Low levels of a Cornell potential with a softened coupling for bottom–charm mesons, bounded by tangent power laws

In the continuum in three dimensions, H = −0.4∇² + V(r), in GeV and GeV⁻¹, for a reduced mass of 1.25, with V(r) = −0.6(1 − e^(−r))/r + 0.16r. A level (n,ℓ) has n radial nodes and angular momentum ℓ. Bound (0,0), (0,1), (0,2), (1,1), (0,3), (2,0), (0,4), (2,1) and (3,0), with errors relative to each level's kinetic energy.

Bounds are rounded outwards (lower ones down, upper ones up). Errors and gaps come from the printed numbers.

Here V′ = 0.16 + 0.6(1 − e^(−r))/r² − 0.6e^(−r)/r is positive, and V″ = 0.6(2 + 2r + r²)e^(−r)/r³ − 1.2/r³. If V is a convex function of h(r), each tangent c + a h lies below V and bounds every level from below, by min–max. Concavity gives upper bounds. Any contact radius t is valid. The tables round the best t, and give the tangent's a and c, the level in the potential a h, and the bound that results. Errors are measured from the middle of the node count's intervals, in the last table.

For h = −1/r, rV″ + 2V′ = 0.32 + 0.6e^(−r) is positive, so V is convex in h. Then a = 0.04(15 + 4t²) − 0.6(1 + t)e^(−t) and c = 0.32t − 0.6e^(−t). The Coulomb levels give E ≥ c − 0.625a²/N², with N = n + ℓ + 1. This is best where t³V′ = 0.04t(15 + 4t²) − 0.6t(1 + t)e^(−t) equals 0.8N².
level | N | t | a | c | level of a h | lower | error
(0,0) | 1 | 1.41 | 0.5651 | 0.3047 | −0.1996 | 0.105 | 53%
(0,1) | 2 | 2.4 | 1.3365 | 0.7136 | −0.2791 | 0.434 | 29%
(0,2) | 3 | 3.3 | 2.2472 | 1.0339 | −0.3507 | 0.683 | 20%
(1,1) | 3 | 3.3 | 2.2472 | 1.0339 | −0.3507 | 0.683 | 54%
(0,3) | 4 | 4 | 3.105 | 1.2690 | −0.3766 | 0.892 | 15%
(2,0) | 3 | 3.3 | 2.2472 | 1.0339 | −0.3507 | 0.683 | 82%
(0,4) | 5 | 4.8 | 4.2578 | 1.5311 | −0.4532 | 1.077 | 13%
(2,1) | 4 | 4 | 3.105 | 1.2690 | −0.3766 | 0.892 | 65%
(3,0) | 4 | 4 | 3.105 | 1.2690 | −0.3766 | 0.892 | 85%

For h = r², rV″ − V′ = −1.8/r² − 0.16 + (1.8/r² + 1.8/r + 0.6)e^(−r) is negative, so V is concave in h. Then a = 0.02(15 + 4t²)/t³ − 0.3(1 + t)e^(−t)/t³ and c = −0.9/t + 0.08t + (0.9/t + 0.3)e^(−t). The oscillator gives E ≤ c + M√(0.4a), with M = 4n + 2ℓ + 3. This is best where t³V′ = 0.04t(15 + 4t²) − 0.6t(1 + t)e^(−t) equals 0.2M².
level | M | t | a | c | level of a h | upper | error
(0,0) | 3 | 1.92 | 0.06591 | −0.2024 | 0.4871 | 0.285 | 26%
(0,1) | 5 | 2.8 | 0.03908 | −0.0596 | 0.6251 | 0.566 | 15%
(0,2) | 7 | 3.7 | 0.026856 | 0.0662 | 0.7255 | 0.792 | 11%
(1,1) | 9 | 4.4 | 0.02147 | 0.1536 | 0.8340 | 0.988 | 23%
(0,3) | 9 | 4.4 | 0.02147 | 0.1536 | 0.8340 | 0.988 | 7.9%
(2,0) | 11 | 5.1 | 0.017864 | 0.2344 | 0.9298 | 1.165 | 28%
(0,4) | 11 | 5.1 | 0.017864 | 0.2344 | 0.9298 | 1.165 | 6.3%
(2,1) | 13 | 5.8 | 0.015299 | 0.3102 | 1.0170 | 1.328 | 24%
(3,0) | 15 | 6.4 | 0.013630 | 0.3721 | 1.1076 | 1.480 | 27%

For h = √r, rV″ + V′/2 = −0.9/r² + 0.08 + (0.9/r² + 0.9/r + 0.6)e^(−r) is positive, so V is convex in h. Then a = 0.08(15 + 4t²)/t^(3/2) − 1.2(1 + t)e^(−t)/t^(3/2) and c = −1.8/t − 0.16t + (1.8/t + 1.2)e^(−t). By scaling, E ≥ c + 0.4ε(2.5a)^(4/5), where ε is a node-count bound for −∇² + √r.
level | ε | t | a | c | level of a h | lower | error
(0,0) | 1.8333 | 1.73 | 0.693022 | −0.92006 | 1.13826 | 0.2182 | 3.3%
(0,1) | 2.3004 | 2.7 | 0.729036 | −0.97322 | 1.48735 | 0.5141 | 1.8%
(0,2) | 2.6575 | 3.5 | 0.757026 | −1.02252 | 1.77082 | 0.7483 | 1.6%
(1,1) | 2.8543 | 4 | 0.77626 | −1.0598 | 1.9405 | 0.880 | 4.2%
(0,3) | 2.9544 | 4.3 | 0.788467 | −1.08464 | 2.03380 | 0.9491 | 1.6%
(2,0) | 3.0511 | 4.5 | 0.79685 | −1.10223 | 2.11821 | 1.015 | 6.2%
(0,4) | 3.2123 | 5 | 0.818534 | −1.14949 | 2.27854 | 1.1290 | 1.5%
(2,1) | 3.2858 | 5.2 | 0.82745 | −1.1696 | 2.3510 | 1.181 | 5.9%
(3,0) | 3.4521 | 5.6 | 0.84560 | −1.2118 | 2.5132 | 1.301 | 7.3%

For h = r, V″ = 0.6(2 + 2r + r²)e^(−r)/r³ − 1.2/r³ is negative, so V is concave in h. Then a = 0.6/t² + 0.16 + (−0.6/t² − 0.6/t)e^(−t) and c = 0.6(2 + t)e^(−t)/t − 1.2/t. By scaling, E ≤ c + 0.4ε(2.5a)^(2/3), where ε is a node-count bound for −∇² + r.
level | ε | t | a | c | level of a h | upper | error
(0,0) | 2.3382 | 1.8 | 0.2595 | −0.4573 | 0.7009 | 0.244 | 8.0%
(0,1) | 3.3613 | 2.7 | 0.22184 | −0.3743 | 0.9076 | 0.534 | 4.8%
(0,2) | 4.2482 | 3.6 | 0.20048 | −0.3078 | 1.0722 | 0.765 | 3.0%
(1,1) | 4.8845 | 4.2 | 0.19136 | −0.2724 | 1.1951 | 0.923 | 6.6%
(0,3) | 5.051 | 4.3 | 0.190116 | −0.26714 | 1.23049 | 0.9634 | 1.9%
(2,0) | 5.5206 | 4.8 | 0.18480 | −0.2430 | 1.3197 | 1.077 | 8.0%
(0,4) | 5.7945 | 5 | 0.183030 | −0.23434 | 1.37631 | 1.1420 | 1.3%
(2,1) | 6.2077 | 5.4 | 0.17998 | −0.2185 | 1.4580 | 1.240 | 6.2%
(3,0) | 6.7868 | 5.9 | 0.17691 | −0.2012 | 1.5759 | 1.375 | 6.8%

A validated node count gives the true levels. They are shown with the gap between the best bounds above, the uncertified kinetic energy and mean radius, and the local power 1 + rV″/V′ there:
level | E between | envelope gap | ⟨T⟩ | ⟨r⟩ | power
(0,0) | 0.22574 and 0.22575 | 11% | 0.228 | 1.82 | 0.61
(0,1) | 0.51959 and 0.51960 | 6.6% | 0.300 | 2.74 | 0.63
(0,2) | 0.75412 and 0.75413 | 4.7% | 0.358 | 3.56 | 0.68
(1,1) | 0.8968 and 0.8969 | 11% | 0.398 | 4.16 | 0.72
(0,3) | 0.95564 and 0.95565 | 3.5% | 0.411 | 4.31 | 0.73
(2,0) | 1.0420 and 1.0421 | 14% | 0.439 | 4.76 | 0.76
(0,4) | 1.13605 and 1.13606 | 2.8% | 0.460 | 5.01 | 0.77
(2,1) | 1.2097 and 1.2098 | 12% | 0.487 | 5.39 | 0.79
(3,0) | 1.3394 and 1.3395 | 14% | 0.526 | 5.93 | 0.82

Of the eight steps between these levels in order of energy, the envelopes prove all. Convexity in −1/r itself (Baumgartner–Grosse–Martin) puts (1,1) above (0,2), (2,0) above (1,1) and (3,0) above (2,1), in fact by 0.14, 0.15 and 0.13. Concavity in r² puts (1,1) below (0,3), in fact by 0.059.